Temple–Kato bounds from the top down for a well between two plateaus

(a) A particle on the line has H = −d²/dx² + V with V = 60 tanh⁴x + (1/2) tanh x (ħ²/2m = 1). E₀ < E₁ < … are its levels. Starting from a crude lower bound on E₂, enclose E₁ and then E₀.
(b) As in (a), with V = 60 tanh⁴x + 9 tanh x.

Bounds are rounded outwards (lower ones down, upper ones up), and energy variances are rounded up. Gaps and percentages come from the rounded numbers as printed.

(a) Put t = tanh x ∈ (−1, 1), so that t′ = 1 − t² and V = 60t⁴ + t/2, which tends to 119/2 on the left and 121/2 on the right.

Let E₂ mean the edge of the continuum if there is no third level. The Rosen–Morse potential V₀ = 42t² has levels eₙ = 42 − (6 − n)² while 6 − n > 0, and a continuum from 42. Since
  V − V₀ + 8 = 60t⁴ − 42t² + t/2 + 8 = 60(t² − 7/20)² + (t/2 + 13/20) ≥ 0
min–max gives E₂ ≥ 26 − 8 = 18.

Write η for a state's mean energy and σ² for its variance. For χ = tφ with φ = (sech x)^(9/2), (H − 12)χ = (60t⁵ − 143t³/4 + t²/2 + 7t/2)φ. Averaging over the normalized φ², (n + 9)⟨tⁿ⁺¹⟩ = n⟨tⁿ⁻¹⟩, so ⟨t²⟩ = 1/10, ⟨t³⟩ = 0, ⟨t⁴⟩ = 1/40, ⟨t⁵⟩ = 0, ⟨t⁶⟩ = 1/112, ⟨t⁷⟩ = 0, ⟨t⁸⟩ = 1/256 and ⟨t¹⁰⟩ = 1/512. Then
  ‖χ‖² = ⟨t²⟩ = 1/10
  (χ, (H − 12)χ) = ⟨60t⁶ − 143t⁴/4 + t³/2 + 7t²/2⟩ = 15/28 − 143/160 + 7/20 = −9/1120
  ‖(H − 12)χ‖² = ⟨3600t¹⁰ − 4290t⁸ + 60t⁷ + 27169t⁶/16 − 143t⁵/4 − 250t⁴ + 7t³/2 + 49t²/4⟩ = 225/32 − 2145/128 + 27169/1792 − 25/4 + 49/40 = 3671/8960
so η₁ = 12 + (−9/1120)/(1/10) = 1335/112 and σ₁² = (3671/8960)/(1/10) − (9/112)² < 4.1. As (H − E₁)(H − 18) ≥ 0, E₁ ≥ 1335/112 − 4.1/(18 − 1335/112) > 11.245.

Now E₁ ≥ 11 serves in Temple's inequality for the lowest level. For ψ = φ = (sech x)^(9/2), (H − 9/2)ψ = (60t⁴ − 99t²/4 + t/2)φ. With ⟨t⟩ = 0 as well,
  (ψ, (H − 9/2)ψ) = ⟨60t⁴ − 99t²/4 + t/2⟩ = 3/2 − 99/40 = −39/40
  ‖(H − 9/2)ψ‖² = ⟨3600t⁸ − 2970t⁶ + 60t⁵ + 9801t⁴/16 − 99t³/4 + t²/4⟩ = 225/16 − 1485/56 + 9801/640 + 1/40 = 12919/4480
so η = 9/2 − 39/40 = 141/40 and σ² = 12919/4480 − (39/40)² < 1.94. Thus E₀ ≥ 141/40 − 1.94/(11 − 141/40) = 7811/2392 > 3.265.

Since E₀ ≤ 141/40, also (H − 141/40)(H − E₁) ≥ 0, and χ gives Kato's E₁ ≤ 1335/112 + 4.1/(1335/112 − 141/40) < 12.409.

So 3.265 ≤ E₀ ≤ 3.525, a gap of 7.4% of the zero-point energy (3.52). Numerically (uncertified) E₀ ≈ 3.4691. On the same scale the lower bound misses it by 5.8%, and the upper by 1.6%. The interval 11.245 ≤ E₁ ≤ 12.409, around the numerical 11.8030, is 14% of the numerical spacing.

(b) Put t = tanh x ∈ (−1, 1), so that t′ = 1 − t² and V = 60t⁴ + 9t, which tends to 51 on the left and 69 on the right.

The Rosen–Morse potential V₀ = 42t² + 9t has levels eₙ = 42 − (6 − n)² − (81/4)/(6 − n)² while 6 − n > 3√2/2, and a continuum from 33. Since
  V − V₀ + 59/8 = 60t⁴ − 42t² + 59/8 = 60(t² − 7/20)² + 1/40 ≥ 0
min–max gives E₂ ≥ 1583/64 − 59/8 = 1111/64 > 17.

For χ = (1/8 + t)φ with φ = e^(−x/2) sech⁵x, (H − 12)χ = (60t⁵ + 15t⁴/2 − 42t³ − 3t²/4 + 21t/4 + 3/32)φ. Averaging over the normalized φ², (n + 10)⟨tⁿ⁺¹⟩ = n⟨tⁿ⁻¹⟩ − ⟨tⁿ⟩, so ⟨t⟩ = −1/10, ⟨t²⟩ = 1/10, ⟨t³⟩ = −1/40, ⟨t⁴⟩ = 1/40, ⟨t⁵⟩ = −1/112, ⟨t⁶⟩ = 1/112, ⟨t⁷⟩ = −1/256, ⟨t⁸⟩ = 1/256, ⟨t⁹⟩ = −1/512 and ⟨t¹⁰⟩ = 1/512. Then
  ‖χ‖² = ⟨t² + t/4 + 1/64⟩ = 1/10 − 1/40 + 1/64 = 29/320
  (χ, (H − 12)χ) = ⟨60t⁶ + 15t⁵ − 657t⁴/16 − 6t³ + 165t²/32 + 3t/4 + 3/256⟩ = 15/28 − 15/112 − 657/640 + 3/20 + 33/64 − 3/40 + 3/256 = −201/8960
  ‖(H − 12)χ‖² = ⟨3600t¹⁰ + 900t⁹ − 19935t⁸/4 − 720t⁷ + 9531t⁶/4 + 153t⁵ − 14049t⁴/32 − 63t³/4 + 1755t²/64 + 63t/64 + 9/1024⟩ = 225/32 − 225/128 − 19935/1024 + 45/16 + 9531/448 − 153/112 − 14049/1280 + 63/160 + 351/128 − 63/640 + 9/1024 = 10701/17920
so η₁ = 12 + (−201/8960)/(29/320) = 9543/812 and σ₁² = (10701/17920)/(29/320) − (201/812)² < 6.53. As (H − E₁)(H − 17) ≥ 0, E₁ ≥ 9543/812 − 6.53/(17 − 9543/812) > 10.50.

Now E₁ ≥ 21/2 serves in Temple's inequality for the lowest level. For ψ = φ = e^(−x) (sech x)^(11/2), (H − 9/2)ψ = (60t⁴ − 143t²/4 − 2t)φ. Averaging over the normalized φ², (n + 11)⟨tⁿ⁺¹⟩ = n⟨tⁿ⁻¹⟩ − 2⟨tⁿ⟩, so ⟨t⟩ = −2/11, ⟨t²⟩ = 5/44, ⟨t³⟩ = −1/22, ⟨t⁴⟩ = 19/616, ⟨t⁵⟩ = −5/308, ⟨t⁶⟩ = 115/9856 and ⟨t⁸⟩ = 15/2816. Then
  (ψ, (H − 9/2)ψ) = ⟨60t⁴ − 143t²/4 − 2t⟩ = 285/154 − 65/16 + 4/11 = −207/112
  ‖(H − 9/2)ψ‖² = ⟨3600t⁸ − 4290t⁶ − 240t⁵ + 20449t⁴/16 + 143t³ + 4t²⟩ = 3375/176 − 22425/448 + 300/77 + 35321/896 − 13/2 + 5/11 = 5727/896
so η = 9/2 − 207/112 = 297/112 and σ² = 5727/896 − (207/112)² < 2.98. Thus E₀ ≥ 297/112 − 2.98/(21/2 − 297/112) > 2.27.

Since E₀ ≤ 297/112, also (H − 297/112)(H − E₁) ≥ 0, and χ gives Kato's E₁ ≤ 9543/812 + 6.53/(9543/812 − 297/112) < 12.47.

So 2.27 ≤ E₀ ≤ 2.66, a gap of 8.1% of the zero-point energy (4.81). Numerically (uncertified) E₀ ≈ 2.547. On the same scale the lower bound misses it by 5.8%, and the upper by 2.3%. The interval 10.50 ≤ E₁ ≤ 12.47, around the numerical 11.502, is 22% of the numerical spacing.